A donor in a parabolic wire

The confinement has ω_x = 2 and ω_y = 2. In effective atomic units and without spin, H = ½p² + 2x² + 2y² − 1/r. Enclose E, the second level with L_z = m = 0 and even parity under z → −z, in the 3D continuum.

Bounds, including intermediate ones, are rounded outwards (lower ones down, upper ones up). Gaps and percentages come from the printed numbers.

Expanded, H = H₀ − 1/r with H₀ = ½p² + 2ρ², where ρ² = x² + y². Its transverse frequency is 2. Its spectrum in the sector starts at E₀ = 2.

Dropping the harmonic terms leaves the Coulomb level n = 2, so E ≥ −1/8. Giving 0.16p² to the attraction puts its level n = 2 at −0.125/0.32. Then H₀ − 0.16p² starts at 2·√0.68 ≥ 1.6492. Together, E ≥ 1.2585.

To prove E ≥ ε, show that H − ε has at most one negative eigenvalue. For a share t of the kinetic energy, write H − ε = [t(p² + λ²)/2 − 1/r] + W. The bracket is diagonal in the Sturmians, which are Coulomb functions with the common exponent λ and ⟨1/r⟩ = 1. Its entries are tλn − 1, with n = radial nodes + ℓ + 1, so only the first few are negative. If W ≥ 0, then W ≥ WP(PWP)⁻¹PW for any projector P (Aronszajn), and with P on a few Sturmians that leaves a finite matrix. For one function φ, with w = ⟨s, Wφ⟩ on each Sturmian s, the determinant changes sign, so that one negative eigenvalue is lifted, if ⟨φ, Wφ⟩ + Σw²/(tλn − 1) < 0. Sturmians left out of a table have w = 0.

Take t = 0.15, λ = 2.5 and ε = 1.37. Then H₀ − 0.075p² starts at 2·√0.85 ≥ 1.8439. That is at least ε + tλ²/2 = 1.83875, so W ≥ 0. For the single Sturmian φ with nℓ = 2s,
  Wφ = [4.25/r − 4.495 + 2ρ²]φ.
The table has each operator's element between s and φ at λ = 1. By scaling, w is their sum with the weights −4.495/2.5 = −1.798 and 2/2.5³ = 0.128, plus 4.25 for s = φ.
s (nℓ) | overlap | ρ² | w | tλn − 1 | w²/(tλn − 1)
1s | −√2/2 | −3√2 | 0.7283 | −0.625 | −0.8487
2s | 2 | 14 | 2.446 | −0.25 | −23.93
3s | −√6/2 | −8√6 | −0.3062 | 0.125 | 0.7501
3d | 0 | 5√3 | 1.109 | 0.125 | 9.839
4s | 0 | 9√2 | 1.629 | 0.5 | 5.307
4d | 0 | −6√2 | −1.086 | 0.5 | 2.359
5s | 0 | −√10 | −0.4048 | 0.875 | 0.1873
5d | 0 | √7 | 0.3387 | 0.875 | 0.1311
The last column and ⟨φ, Wφ⟩ = 2.446 add up to −3.8 < 0. That lifts one of the two negative eigenvalues, so E ≥ 1.37.

Now P takes all Sturmians with n ≤ N. The upper bound is Rayleigh–Ritz's in the same shells, with its own λ, and both are checked in interval arithmetic.
N | functions | λ | t | lower | upper | gap/binding | seconds, given λ
2 | 2 | 1.9 | 0.18 | 1.48 | 5.7 | 22 | 0.008
3 | 4 | 1.5 | 0.21 | 1.54 | 3.2 | 8.8 | 0.008
5 | 9 | 2 | 0.12 | 1.63 | 2.35 | 3.8 | 0.008
7 | 16 | 3 | 0.049 | 1.729 | 2.08 | 1.9 | 0.01
10 | 30 | 3 | 0.0401 | 1.779 | 1.96 | 0.96 | 0.02
14 | 56 | 2.5 | 0.051 | 1.788 | 1.862 | 0.39 | 0.01
20 | 110 | 3 | 0.0366 | 1.798 | 1.824 | 0.14 | 0.04
28 | 210 | 4 | 0.0214 | 1.8062 | 1.8132 | 0.037 | 0.1
40 | 420 | 4 | 0.021 | 1.81053 | 1.81128 | 0.0040 | 0.2
51 | 676 | 5 | 0.0139 | 1.811070 | 1.811162 | 4.9e-4 | 2
The binding energy obeys 0.188838 ≤ E₀ − E ≤ 0.188930, and relative gaps use its lower end. The earlier lower bounds fall short of the best upper one by 1030% (free atom), 293% (shared kinetic energy) and 234% (one-function projection). For a host like ZnO (mass 0.27, permittivity 8) the energy unit is 115 meV, so this level lies about 21.7 meV below E₀.

Keeping only the lowest angular momenta, at N = 28 and the same λ, with t searched afresh:
max ℓ | its weight in ψ at N = 51 (uncertified) | lower | upper
0 | 0.1100 | 1.32 | 4.5
2 | 0.3069 | 1.57 | 2.9
4 | 0.2489 | 1.69 | 2.29
6 | 0.1523 | 1.755 | 2.06
8 | 0.0849 | 1.780 | 1.95

The best Ritz function's moments (uncertified) are ⟨1/r⟩ ≈ 0.334, ⟨ρ²⟩ ≈ 0.495 and ⟨z²⟩ ≈ 18.4.

Other levels, bounded the same way:
sector | level | lower | upper | level − E ≥ | ≤
m = 0, odd in z | 1 | 1.66429 | 1.66431 | −0.14688 | −0.14676
m = 1, even in z | 1 | 3.21215 | 3.21219 | 1.40098 | 1.40112
m = 1, odd in z | 1 | 3.71411 | 3.71421 | 1.90294 | 1.90314
m = 0, even in z | 1 | 0.71920 | 0.71921 | −1.09197 | −1.09186

Varying a factor on the confining frequencies:
factor | E₀ | binding at least | at most
0.3 | 0.6 | 0.16377 | 0.16378
0.7 | 1.4 | 0.18106 | 0.18123
1 | 2 | 0.18883 | 0.18893
1.4 | 2.8 | 0.1956 | 0.1985